Electrons at fillings 1/7, 1/3 and 3/7 of a Landau level that is 75% n = 1 and 25% n = 0, above a metal gate

Spin-polarized electrons on the infinite plane are confined to a Landau level that is 75% n = 1 and 25% n = 0, with ν particles per flux quantum. Lengths are in magnetic lengths ℓ, and energies in e²/ℓ. A metal plane at distance 1 gives each charge an opposite image. The pair potential is v(r) = 1/r − 1/√(r² + 4), with transform v̂(k) = 2π(1 − exp(−2k))/k. The level's form factor is F = 1 − (3/8)x, with x = k². We bound ε, the least interaction energy per particle less the uniform mean field, in this projected model.

Bounds are rounded outwards: lower ones and their terms down, and upper ones (the trial states' energies) up. Gaps and percentages come from the printed numbers.

The guiding centres Rⱼ have a structure factor s = ⟨|Σⱼ exp(ik·Rⱼ)|²⟩/N ≥ 0, averaged over angles and without the mean density's peak. Write x = k² and [f] = ∫s f exp(−x/2) dx. A particle has on average aₘ = 2ν − 2(−1)ᵐ + [Lₘ] ≥ 0 partners of relative angular momentum m, with Laguerre's Lₘ(x). The statistics make aₘ = 0 for even m. With U = (1 − (3/8)x)² v̂/(4π), ε = ε₀ + [U]/2, where ε₀ = −½∫U exp(−x/2) dx = −0.2420594, rounded down. Since s ≥ 0, any W ≤ U has [W] ≤ [U]. A certificate is a W whose moment the constraints bound from below. Interval arithmetic proves each inequality for all x > 0.

Those are the pair constraints. For three-fermion operators O, ⟨O†O + OO†⟩ ≥ 0 gives matrix conditions on the same unknowns. T2 is for a pair with odd m and a hole with angular momentum j about it, up to some m + j. Its diagonal is aₘ/4 + [ψ] ≥ 1, where ψ = 2(i!/(i + l)!) xˡ Lᵢ⁽ˡ⁾(x)² exp(−x/2), i = min(m, j) and l = |m − j|. T1 is for three particles, up to some total angular momentum, and starts with 3a₁ + a₃ ≥ 16 − 16/(3ν).

ν = 1/7.
W = 0.209L₀ + 0.103L₁ + 0.084L₂ + 0.019L₃ = 0.415 − 0.328x + 0.141x²/2 − 0.019x³/6 ≤ U

x | 0.5 | 1 | 1.5 | 2 | 4 | 7.3 | 10 | 15
U | 0.3533 | 0.1689 | 0.0714 | 0.0208 | 0.0614 | 0.5562 | 1.194 | 2.760
W | 0.2682 | 0.1543 | 0.0709 | 0.0157 | 0.0283 | 0.5457 | 1.018 | 0.6700

So [W] = 0.342 − 0.83ν + 0.103a₁ + 0.019a₃, and ε ≥ −0.242060 + 0.111714 = −0.130346.

ν = 1/3. Use T2 for m = 1 and j = 2, with ψ = x(2 − x)² exp(−x/2). The optimum with pair constraints alone violates it, with a₁/4 + [ψ] = 0.851.
W = 0.1423L₀ + 0.06445L₁ + 0.0566L₂ + 0.0047L₃ + 0.0198ψ = 0.26805 − 0.19175x + 0.0707x²/2 − 0.0047x³/6 + 0.0198ψ ≤ U

x | 0.5 | 1 | 2.3 | 4 | 5.6 | 7 | 12.4
U | 0.3533 | 0.1689 | 0.0059 | 0.0614 | 0.2534 | 0.4965 | 1.890
W | 0.1983 | 0.1229 | 0.0058 | 0.0594 | 0.2526 | 0.4939 | 1.886

So [W] = 0.2793 − 0.5361ν + 0.0595a₁ + 0.0047a₃ + 0.0198(a₁/4 + [ψ] − 1), and ε ≥ −0.24206 + 0.05030 = −0.19176.

ν = 3/7.
W = 0.13772L₀ + 0.05634L₁ + 0.06411L₂ + 0.01134L₃ − 0.00001L₄ = 0.2695 − 0.21854x + 0.09807x²/2 − 0.0113x³/6 − 0.00001x⁴/24 ≤ U

x | 0.5 | 1 | 2 | 2.9 | 4 | 6.4 | 10 | 15
U | 0.3533 | 0.1689 | 0.0208 | 0.0022 | 0.0614 | 0.3849 | 1.194 | 2.760
W | 0.1723 | 0.0981 | 0.0135 | 0.0022 | 0.0593 | 0.3849 | 1.100 | 1.647

So [W] = 0.0776 + 0.02232a₁ + 0.01134(3a₁ + a₃ − 32/9), and ε ≥ −0.24206 + 0.03880 = −0.20326.

Upper bounds come from Hartree–Fock states. Uniform occupation gives νε₀, and each density wave adds its direct energy less its exchange. Each crystal starts as named and is iterated towards self-consistency, which changes its pattern where marked.

State | ν = 1/7 | ν = 1/3 | ν = 3/7
uniform occupation | −0.03457 | −0.0806 | −0.1037
stripes | −0.08937 (period 5.2) | −0.1468 (period 4.3) | −0.1637 (period 4.2)
triangular Wigner crystal | −0.10580 | −0.1624 | −0.1716
triangular crystal of 2-particle bubbles | −0.09924 (relaxed to a honeycomb) | −0.1350 | −0.1615
triangular crystal of 3-particle bubbles | – | −0.1006 | −0.1412

Optimized lower bounds follow, first from the pair constraints up to a given m, and last with one group of them left out.

Constraints | ν = 1/7 | ν = 1/3 | ν = 3/7 | Time
s ≥ 0 alone | −0.24206 | −0.2421 | −0.2421 | –
m ≤ 1 | −0.23789 | −0.2421 | −0.2421 | 0.05 s
m ≤ 3 | −0.12885 | −0.1946 | −0.2125 | 0.05 s
m ≤ 5 | −0.11417 | −0.1946 | −0.2071 | 0.05 s
m ≤ 7 | −0.11031 | −0.1946 | −0.2070 | 0.06 s
m ≤ 11 | −0.10911 | −0.1928 | −0.2060 | 0.1 s
m ≤ 15 | −0.10910 | −0.1921 | −0.2059 | 0.1 s
m ≤ 19 | −0.10906 | −0.1920 | −0.2059 | 0.1 s
pairs and T1 to 15 | −0.10906 | −0.1920 | −0.2010 | 0.3 s
pairs and T2 to 4 | −0.10906 | −0.1899 | −0.2053 | 0.1 s
pairs and T2 to 10 | −0.10906 | −0.1820 | −0.1941 | 0.4 s
pairs and T1 to 15 and T2 to 16 | −0.10897 | −0.1811 | −0.1934 | 1.4 s
m ≤ 19 without the statistics' zeros | −0.10909 | −0.1940 | −0.2102 | –
m ≤ 19 without aₘ ≥ 0 | −0.19015 | −0.2017 | −0.2075 | –

With gaps relative to the best trial state's gain over uniform occupation:
At ν = 1/7, −0.10897 ≤ ε ≤ −0.10580 (4.5%); T1 and T2 close 2.8% of the gap that pairs leave.
At ν = 1/3, −0.1811 ≤ ε ≤ −0.1624 (23%); T1 and T2 close 37% of the gap that pairs leave.
At ν = 3/7, −0.1934 ≤ ε ≤ −0.1716 (32%); T1 and T2 close 36% of the gap that pairs leave.

The first amplitudes at the relaxations' optima are uncertified, and 0 means under 0.0005.

m | 1 | 3 | 5 | 7
pseudopotential Vₘ | 0.175 | 0.0665 | 0.0281 | 0.0161
ν = 1/7: aₘ with pair constraints | 0 | 0 | 0 | 0
with T1 and T2 | 0 | 0 | 0 | 0
in the best trial state | 0 | 0.01 | 0.10 | 0.39
ν = 1/3: aₘ with pair constraints | 0 | 0.38 | 4.96 | 0.88
with T1 and T2 | 0 | 1.43 | 2.48 | 1.38
in the best trial state | 0.28 | 1.40 | 2.08 | 1.52
ν = 3/7: aₘ with pair constraints | 0 | 2.89 | 3.65 | 0
with T1 and T2 | 0.31 | 2.68 | 2.25 | 1.31
in the best trial state | 0.74 | 2.22 | 2.08 | 1.27